The vertical singlet–triplet gap of NS⁺, by partitioning

NS⁺ has a bond of 1.43 Å, with z pointing from N to S. Ĥ is the Coulomb Hamiltonian of 10 electrons (12 more are frozen) in 8 orbitals: 5σ² 6σ² 7σ² 2π⁴ of Hartree–Fock (RHF) in cc-pVTZ, and the 3 virtual combinations closest to the STO-3G space. Its rounded integrals define a finite-basis problem, not the continuum one. Energies are in mEh, with totals counted from E(RHF) = −451.622 Eh. The Fock levels are 5σ −1612 (58% on N), 6σ −1115 (66% on S), 7σ −893 (68% on N), 2π −848 (55% on S), 3π −214 (54% on N) and 8σ 241 (60% on S). Percentages are uncertified weights of orbitals on atoms and, below, of vectors in excitations i → a of the RHF determinant (only the largest are listed). The active orbitals are then relaxed to minimize the mean energy of the two states below (CASSCF), and keep their names.

Bound G = E(triplet) − E(singlet) between the lowest states of each spin in these orbitals (labels in C₂v), from growing sets of perturbatively selected configurations. Bounds are rounded outwards. Widths are taken from the printed bounds; other table entries, intermediate steps and diagnostics use unrounded values.

As an exception, the bounds on G come from the printed bounds on the two energies. The Ritz bound U is rounded up.

Each set starts from the heaviest configuration in its spin's lowest state, as found by an untimed diagonalization. The kept configurations give a Ritz bound U, with residual r. Replacing Ĥ's block among the others by anything smaller gives a lower bound, as a small Schur complement. Two choices are a flat floor q, and a scaled diagonal U + κ(D − U), with D each configuration's mean energy. The best q and κ are found from that whole block, and proved by Cholesky factorizations. For small r, the scaled bound is usually about U − e₂/κ, where e₂ = Σr²/(D − U) is the second-order correction.

The singlet (328 ¹A₁ states) starts from RHF's occupations. Its largest second-order terms are 162 (2π² → 3π²), 55.4 (7σ 2π → 3π 8σ) and 20.7 (5σ 2π → 3π 8σ). With a residual norm of 483.60 and q = 129, the flat bound is 66.41 − √(62.59² + 483.60²) ≈ −421.3.
kept | ms | U | ‖r‖ | q | flat bound | e₂ | κ | scaled bound | state that limits κ
1 | 21 | 3.9 | 484 | 129 | −421.3 | 271 | 0.25 | −372.8 | 90% 2π → 3π
4 | 20 | −67.0 | 343 | 130 | −344.3 | 91.9 | 0.34 | −268.0 | 89% 2π → 3π
12 | 19 | −109.8 | 258 | 132 | −303.5 | 38.8 | 0.39 | −204.4 | 88% 2π → 3π
33 | 20 | −135.4 | 149 | 135 | −246.4 | 10.8 | 0.42 | −165.4 | 88% 2π → 3π
73 | 24 | −142.8 | 79.8 | 645 | −152.5 | 2.61 | 0.64 | −147.5 | 58% 2π³ → 3π³
148 | 40 | −144.80 | 39.1 | 1145 | −146.08 | 0.541 | 0.77 | −145.54 | 21% 7σ² 2π → 3π 8σ²
With 73 kept, the scaled bound is 2.2 under the uncertified −145.339, and the flat one 7.2.

The triplet (360 ³A₁ states) starts from 2π → 3π. Left outside is a state that is 93% 2π → 3π, too low for a useful κ. With a residual norm of 334.06 and q = 49, the flat bound is 88.94 − √(39.94² + 334.06²) > −247.6.
kept | ms | U | ‖r‖ | q | flat bound | e₂ | κ | scaled bound | state that limits κ
1 | 13 | 128.9 | 334 | 49 | −247.6 | – | – | – | 93% 2π → 3π
12 | 23 | 69.9 | 242 | 279 | −107.6 | 42.3 | 0.46 | −24.7 | 93% 2π² → 3π²
13 | 24 | 57.8 | 228 | 279 | −88.0 | 32.3 | 0.47 | −6.1 | 93% 2π² → 3π²
35 | 24 | 38.5 | 160 | 280 | −54.6 | 13.1 | 0.49 | 11.7 | 93% 2π² → 3π²
81 | 30 | 28.3 | 80.7 | 502 | 12.5 | 3.08 | 0.64 | 23.1 | 43% 6σ 7σ → 3π²
162 | 50 | 25.66 | 35.3 | 529 | 22.73 | 0.529 | 0.71 | 24.87 | 51% 6σ 7σ → 3π²
With 81 kept, the scaled bound is 2.0 under the uncertified 25.123, and the flat one 13. Plain U − e₂ is no bound: with 12 kept it gives 27.6, above that 25.123. Ignoring the signs outside the kept 81, as Gershgorin's discs do, would cut κ from 0.64 to 0.08.

Factorizations show that no other symmetry of either spin in this space falls below its bound. Row by row, with the better lower bound, G lies in [−251.5, 501.7], [42.3, 337.9], [103.7, 262.2], [147.1, 203.9], [165.9, 175.8] and [169.67, 171.20]. The last is [4.616, 4.659] eV, with a width of 0.90% of the uncertified |G| = 170.5 mEh. In this space the singlet is lower, as row 2 is the first to show.

Varying N–S, with new orbitals and about 45% kept:
N–S | singlet | energy | triplet | energy | G
1.20 Å | ¹A₁, 93% RHF's occupations | [4.81, 5.30] | ³B₁, 91% 7σ → 3π | [210.39, 211.23] | [205.09, 206.42]
1.43 Å | ¹A₁, 89% RHF's occupations | [−145.54, −144.80] | ³A₁, 93% 2π → 3π | [24.87, 25.66] | [169.67, 171.20]
1.70 Å | ¹A₁, 79% RHF's occupations | [−102.4, −100.5] | ³A₁, 86% 2π → 3π | [−17.3, −15.3] | [83.2, 87.1]
1.90 Å | ¹A₁, 64% RHF's occupations | [−47.4, −43.9] | ³A₁, 74% 2π → 3π | [−3.4, 0.2] | [40.5, 47.6]
2.30 Å | ¹A₁, 27% 7σ 2π² → 3π² 8σ | [−48.7, 38.2] | ³A₁, 30% 7σ 2π² → 3π² 8σ | [30.4, 33.5] | [−7.8, 82.2]

So G falls at each step up to 1.90 Å.